Three-index conditions on a few orbitals: singlet CN⁺ at 1.4 Å, (6e, 7o)

The bond is stretched from 1.18 to 1.4 Å. H is the Coulomb Hamiltonian of 6 electrons in the 7 natural orbitals of a ¹A₁ CASSCF/cc-pVTZ solution, with 3 inner orbitals (3 a₁) kept full. This finite model is defined by its integrals in double precision, and its lower bounds say nothing about the continuum.

Orbitals (C2v labels; main atomic weights; outer means beyond the valence shells):
1 (b₁), 2 (b₂): π; N 2p 59%, C 2p 40%
3 (a₁): nonbonding σ; C 2s 45%, N 2s 26%
4 (a₁): mixed σ; N 2p 41%, C 2p 30%
5 (b₁), 6 (b₂): π*; C 2p 58%, N 2p 41%
7 (a₁): outer δ

The determinant Φ with occupations |2220000⟩ lies at −91.5449 hartree. E is H's lowest singlet eigenvalue, in millihartree (mEh) from there, and −E will be called the correlation energy. On which orbitals must T1 and T2′ be imposed to mend the DQG lower bound?

Energy bounds are rounded outwards (lower ones down, upper ones up). The gaps and percentages that follow come from the printed numbers.

⟨H⟩ is linear in the one- and two-electron density matrices (the moments), so its minimum under conditions that every state obeys is a lower bound, here certified in interval arithmetic. The minimizing moments are called the optimum. With annihilators a, occupations n = a†a and their total N, ⟨B†B⟩ ≥ 0 for any linear combination B of monomials aa (D), a†a† (Q) or a†a (G). For aaa (T1) or a†aa (T2), the three-electron terms cancel in ⟨B†B + BB†⟩ ≥ 0. T2′ is ⟨B†B + CC†⟩ ≥ 0, where C is of type a†aa and B adds single annihilators to it. The moments are spin-invariant, and obey the sum rules ⟨X(N − 6)⟩ = ⟨XS_z⟩ = 0 for X = 1 or a†a.

Full CI (142 ¹A₁ functions) gives a state Ψ with the leading weights |2220000⟩ 0.722, |2202000⟩ 0.044, |2111010⟩ 0.041, |1211100⟩ 0.041, |0220200⟩ 0.030, |2020020⟩ 0.030 and occupations 1.802, 1.802, 1.766, 0.268, 0.179, 0.179, 0.004. Ψ proves E ≤ −289.60 and is numerically exact, so a lower bound's gap to that is its own slack. DQG gives E ≥ −325.3 in 0.1 s, a gap of 35.7 mEh, or 12% of the correlation energy.

Restricted to k orbitals, T1 and T2′ are matrices with one row for each operator, or k(2k² − k + 1) spin-adapted rows. The DQG optimum, with (uncertified) occupations 1.713, 1.713, 1.764, 0.425, 0.189, 0.189, 0.007, violates them by over 10⁻⁵ on 9 of the 21 pairs, 32 of the 35 triples and 35 of the 35 quadruples of orbitals. An eigenvalue is the least value of a condition's mean square over B with coefficients of norm 1. Each line below adds the conditions on one of the most violated sets to DQG, or on all sets of a size at once, as separate matrices.
orbitals | rows | lowest eigenvalue | E ≥ | DQG gap closed
{2,6} | 14 | −0.012 | −325.2 | 0.3%
{1,5} | 14 | −0.012 | −325.2 | 0.3%
{1,3,5} | 48 | −0.028 | −324.5 | 2.2%
{2,3,6} | 48 | −0.028 | −324.5 | 2.2%
{1,5,6} | 48 | −0.027 | −324.2 | 3.1%
{1,2,5,6} | 116 | −0.035 | −319.8 | 15%
{1,3,4,5} | 116 | −0.033 | −322.8 | 7.0%
{2,3,4,6} | 116 | −0.033 | −322.8 | 7.0%
{1,3,5,6} | 116 | −0.030 | −322.9 | 6.7%
all pairs | 294 | – | −325.0 | 0.8%
all triples | 1680 | – | −319.2 | 17%
all quadruples | 4060 | – | −315.6 | 27%

Now grow the best of those quadruples, 1, 2 [π] and 5, 6 [π*], by adding each time the orbital that exposes the lowest eigenvalue. The DQG optimum violates T1 on the set. For B = a₆↑a₂↓a₂↑ (braces are anticommutators), {B†, B} = n₂↑n₂↓n₆↑ + (1−n₂↑)(1−n₂↓)(1−n₆↑) = 1 − n₂↑ − n₂↓ − n₆↑ + n₂↑n₂↓ + n₂↑n₆↑ + n₂↓n₆↑ has the mean 0.017 in Ψ, but −0.012 in that optimum.
The DQG optimum violates T2′ on the set. For B = a†₆↑a₅↑a₁↑, {B†, B} = n₁↑n₅↑(1−n₆↑) + (1−n₁↑)(1−n₅↑)n₆↑ = n₆↑ + n₁↑n₅↑ − n₁↑n₆↑ − n₅↑n₆↑ has the mean 0.024 in Ψ, but −0.010 in that optimum. With 116 rows on {1,2,5,6} (0.2 s), E ≥ −319.8: 15% of the DQG gap is closed.

Adding orbital 3, 4 or 7 would expose an eigenvalue of −0.020, −0.012 or −0.0024, so 3 [nonbonding σ] is next. The previous optimum violates T1 on the enlarged set. Take B₁ = a₅↑a₃↓a₃↑ and B₂ = a₅↑a₁↓a₁↑.
rounded mean of | Ψ | optimum
{B₁†, B₁} = n₃↑n₃↓n₅↑ + (1−n₃↑)(1−n₃↓)(1−n₅↑) = 1 − n₃↑ − n₃↓ − n₅↑ + n₃↑n₃↓ + n₃↑n₅↑ + n₃↓n₅↑ | 0.102 | 0.112
{B₂†, B₂} = n₁↑n₁↓n₅↑ + (1−n₁↑)(1−n₁↓)(1−n₅↑) | 0.017 | 0.001
{B₁†, B₂} = [n₅↑ + (1−n₅↑)]a†₃↑a†₃↓a₁↓a₁↑ = a†₃↑a†₃↓a₁↓a₁↑ | 0.036 | 0.043
In the last column the cross term's size exceeds the Cauchy–Schwarz limit √(0.112×0.001) = 0.011. For B = B₁ − 2B₂, ⟨B†B + BB†⟩ = 0.112 + 4×0.001 − 4×0.043 = −0.056, against 0.026 in Ψ.
The previous optimum violates T2′ on the enlarged set. Take B₁ = a†₂↓a₃↑a₁↑, B₂ = a†₁↓a₃↑a₂↑ and B₃ = a†₃↓a₂↑a₁↑.
rounded mean of | Ψ | optimum
{B₁†, B₁} = n₁↑(1−n₂↓)n₃↑ + (1−n₁↑)n₂↓(1−n₃↑) = n₂↓ − n₁↑n₂↓ + n₁↑n₃↑ − n₂↓n₃↑ | 0.050 | 0.070
{B₂†, B₂} = (1−n₁↓)n₂↑n₃↑ + n₁↓(1−n₂↑)(1−n₃↑) | 0.050 | 0.070
{B₃†, B₃} = n₁↑n₂↑(1−n₃↓) + (1−n₁↑)(1−n₂↑)n₃↓ | 0.056 | 0.032
{B₁†, B₂} = −[n₃↑ + (1−n₃↑)]a†₁↑a†₁↓a₂↓a₂↑ = −a†₁↑a†₁↓a₂↓a₂↑ | −0.018 | −0.008
{B₁†, B₃} = −[n₁↑ + (1−n₁↑)]a†₃↑a†₃↓a₂↓a₂↑ = −a†₃↑a†₃↓a₂↓a₂↑ | −0.036 | −0.043
{B₂†, B₃} = [n₂↑ + (1−n₂↑)]a†₃↑a†₃↓a₁↓a₁↑ = a†₃↑a†₃↓a₁↓a₁↑ | 0.036 | 0.043
For B = B₁ − B₂ + 2B₃, the last column gives ⟨B†B + BB†⟩ = 0.070 + 0.070 + 4×0.032 + 2×0.008 − 4×0.043 − 4×0.043 = −0.060, against 0.072 in Ψ. With 230 rows on {1,2,3,5,6} (0.3 s), E ≥ −313.9: 32% of the DQG gap is closed.

Adding orbital 4 or 7 would expose an eigenvalue of −0.023 or −0.0064, so 4 [mixed σ] is next. The previous optimum violates T1 on the enlarged set. Take B₁ = a₆↑a₅↑a₂↓ and B₂ = a₅↑a₄↑a₃↓.
rounded mean of | Ψ | optimum
{B₁†, B₁} = n₂↓n₅↑n₆↑ + (1−n₂↓)(1−n₅↑)(1−n₆↑) = 1 − n₂↓ − n₅↑ − n₆↑ + n₂↓n₅↑ + n₂↓n₆↑ + n₅↑n₆↑ | 0.028 | 0.045
{B₂†, B₂} = n₃↓n₄↑n₅↑ + (1−n₃↓)(1−n₄↑)(1−n₅↑) | 0.019 | 0.002
{B₁†, B₂} = −[n₅↑ + (1−n₅↑)]a†₂↓a†₆↑a₄↑a₃↓ = −a†₂↓a†₆↑a₄↑a₃↓ | −0.019 | −0.022
In the last column the cross term's size exceeds the Cauchy–Schwarz limit √(0.045×0.002) = 0.009. For B = B₁ + 2B₂, ⟨B†B + BB†⟩ = 0.045 + 4×0.002 − 4×0.022 = −0.035, against 0.028 in Ψ.
The previous optimum violates T2′ on the enlarged set. Take B₁ = a†₃↓a₄↑a₁↑, B₂ = a†₁↓a₆↑a₂↑ and B₃ = a†₁↓a₄↑a₃↑, with {B₁†, B₂} = 0.
rounded mean of | Ψ | optimum
{B₁†, B₁} = n₁↑(1−n₃↓)n₄↑ + (1−n₁↑)n₃↓(1−n₄↑) = n₃↓ − n₁↑n₃↓ + n₁↑n₄↑ − n₃↓n₄↑ | 0.1083 | 0.1286
{B₂†, B₂} = (1−n₁↓)n₂↑n₆↑ + n₁↓(1−n₂↑)(1−n₆↑) | 0.0232 | 0.0391
{B₃†, B₃} = (1−n₁↓)n₃↑n₄↑ + n₁↓(1−n₃↑)(1−n₄↑) | 0.0304 | 0.0087
{B₁†, B₃} = −[n₄↑ + (1−n₄↑)]a†₁↑a†₁↓a₃↓a₃↑ = −a†₁↑a†₁↓a₃↓a₃↑ | −0.0360 | −0.0345
{B₂†, B₃} = [(1−n₁↓) + n₁↓]a†₂↑a†₆↑a₄↑a₃↑ = a†₂↑a†₆↑a₄↑a₃↑ | 0.0170 | 0.0140
For B = B₁ − B₂ + 3B₃, the last column gives ⟨B†B + BB†⟩ = 0.1286 + 0.0391 + 9×0.0087 − 6×0.0345 − 6×0.0140 = −0.0450, against 0.0871 in Ψ. With 402 rows on {1,2,3,4,5,6} (0.7 s), E ≥ −303.20: 62% of the DQG gap is closed.

Orbital 7 [outer δ] comes last. With 644 rows on {1,2,3,4,5,6,7} (1.4 s), E ≥ −295.42: 84% of the DQG gap is closed, and 5.82 mEh (2.0% of the correlation energy) is left.

Leaving one orbital out loses part of the full gain, from DQG to T1 and T2′ on all orbitals:
orbital | occupation in Ψ | E ≥ | share of the full gain lost
1 [π] | 1.802 | −314.0 | 62%
2 [π] | 1.802 | −314.0 | 62%
3 [nonbonding σ] | 1.766 | −313.5 | 61%
4 [mixed σ] | 0.268 | −310.3 | 50%
5 [π*] | 0.179 | −314.5 | 64%
6 [π*] | 0.179 | −314.5 | 64%
7 [outer δ] | 0.004 | −303.20 | 26%

So 6 of the 7 orbitals, with 62% of the rows, bring 74% of what all 7 gain.